Driven two-photon Jaynes–Cummings model with a Stark term: which of two sectors lies lower

A doublet (σz = ±1, σ₊ = σ₋† = |↑⟩⟨↓|) couples to an untruncated oscillator a. In units of a's quantum,
H = a†a + 0.5σz + 0.1σz a†a + 0.25(a²σ₊ + a†²σ₋) + 1.5(σ₊ + σ₋).
E₁ is the lowest energy among the states that H connects to |0,↓⟩ (no quanta), and E₂ the same for |1,↓⟩. Enclose E₂ − E₁.

Bounds are rounded outwards (lower ones down, upper ones up), and pivots are rounded down. Gaps come from the printed numbers.

First sector. a²σ₊ annihilates |0,↓⟩, and σ₊ and a†²σ₋ alternately generate |0,↓⟩, |0,↑⟩, |2,↓⟩, |2,↑⟩, |4,↓⟩, …. In this chain d(n) = ⟨n|H|n⟩ and β(n) = ⟨n−1|H|n⟩², counting sites from 0.
|2j,↓⟩: d(2j) = 2j − 0.5 − 0.1(2j) = 1.8j − 0.5, β(2j) = 0.0625(2j)(2j−1).
|2j,↑⟩: d(2j+1) = 2j + 0.5 + 0.1(2j) = 2.2j + 0.5, β(2j+1) = 2.25.
Thus d = −0.5, 0.5, 1.3, 2.7, 3.1, 4.9, 4.9, 7.1, … and β = 0, 2.25, 0.125, 2.25, 0.75, 2.25, 1.875, 2.25, ….

Second sector. a²σ₊ annihilates |1,↓⟩, and σ₊ and a†²σ₋ alternately generate |1,↓⟩, |1,↑⟩, |3,↓⟩, |3,↑⟩, |5,↓⟩, ….
|2j+1,↓⟩: d(2j) = (2j+1) − 0.5 − 0.1(2j+1) = 1.8j + 0.4, β(2j) = 0.0625(2j+1)(2j).
|2j+1,↑⟩: d(2j+1) = (2j+1) + 0.5 + 0.1(2j+1) = 2.2j + 1.6, β(2j+1) = 2.25.
Thus d = 0.4, 1.6, 2.2, 3.8, 4, 6, 5.8, 8.2, … and β = 0, 2.25, 0.375, 2.25, 1.25, 2.25, 2.625, 2.25, ….

In the first sector, ψ = (20, −15, 2, −1) has Σψ² = 630 and Σdψ² = −200 + 112.5 + 5.2 + 2.7 = −79.6, and the links subtract 2(300√2.25 + 30√0.125 + 2√2.25) ≥ 927.21, so ⟨H⟩ ≤ (−79.6 − 927.21)/630 ≤ −1.598. For any weight q > 0, a link can lower the energy by at most qψ(n)² + (β/q)ψ(n−1)², by a completed square. So H ≥ diag R, with R(n) = d(n) − q(n) − β(n+1)/q(n+1) and q(0) = 0. In the second sector, q(2j) = 0.625(2j+1) and q(2j+1) = 4 give, for n ≥ 1,
R(2j) = 1.8j + 0.4 − 0.625(2j+1) − 0.5625 = 0.55j − 0.7875,
R(2j+1) = 2.2j + 1.6 − 4 − 0.1(2j+2) = 2j − 2.6.
Beyond site 3, R(n) ≥ R(4) = 0.3125 ≥ x = −0.669, so there the pivots of H − x, eliminated inwards by p(n) = d(n) − x − β(n+1)/p(n+1), are at least q(n). From q(4) = 3.125, rounding down:
p(3): 4.469 − 1.25/3.125 → 4.069
p(2): 2.869 − 2.25/4.069 → 2.316
p(1): 2.269 − 0.375/2.316 → 2.107
p(0): 1.069 − 2.25/2.107 → 0.001
All are positive, so E₂ ≥ −0.669 > −1.598 ≥ E₁.

Conversely, for E₂, ψ = (50, −36, 9, −3) has Σψ² = 3886 and Σdψ² = 1000 + 2073.6 + 178.2 + 34.2 = 3286, and the links subtract 2(1800√2.25 + 324√0.375 + 27√2.25) ≥ 5877.8, so ⟨H⟩ ≤ (3286 − 5877.8)/3886 ≤ −0.666. For E₁, q(2j) = 0.625(2j) and q(2j+1) = 3 give
R(2j) = 1.8j − 0.5 − 0.625(2j) − 0.75 = 0.55j − 1.25,
R(2j+1) = 2.2j + 0.5 − 3 − 0.1(2j+1) = 2j − 2.6.
Beyond site 3, R(n) ≥ R(4) = −0.15 ≥ x = −1.601, and from q(4) = 2.5:
p(3): 4.301 − 0.75/2.5 → 4.001
p(2): 2.901 − 2.25/4.001 → 2.338
p(1): 2.101 − 0.125/2.338 → 2.047
p(0): 1.101 − 2.25/2.047 → 0.001
Hence 0.929 ≤ E₂ − E₁ ≤ −0.666 + 1.601 = 0.935.

With more digits, and the two gaps' sum relative to the splitting of about 0.932:
last site kept | E₁ | E₂ | both gaps/splitting | decided | time
1 | [−1.617, −1.581] | [−0.682, −0.615] | 0.11 | yes | 5 ms
2 | [−1.6013, −1.5960] | [−0.669, −0.657] | 0.019 | yes | 6 ms
3 | [−1.59963, −1.59932] | [−0.6683, −0.6671] | 0.0016 | yes | 8 ms
4 | [−1.599511, −1.599479] | [−0.66796, −0.66784] | 1.6e-4 | yes | 6 ms
5 | [−1.5994937, −1.5994924] | [−0.6679118, −0.6679051] | 8.6e-6 | yes | 7 ms
So 0.9315806 ≤ E₂ − E₁ ≤ 0.9315886 from the last row, against 0.9 without the coupling. The last row's upper states have ⟨a†a⟩ ≈ 0.0179 and ⟨σz⟩ ≈ −0.305, against ⟨a†a⟩ ≈ 1.05 and ⟨σz⟩ ≈ −0.339 (uncertified).

With the couplings scaled by λ:
λ | E₂ − E₁
0.25 | [0.916, 0.917]
0.5 | [0.935, 0.936]
0.75 | [0.939, 0.940]
1 | [0.931, 0.932]
1.25 | [0.915, 0.916]
1.5 | [0.892, 0.893]
2 | [0.827, 0.828]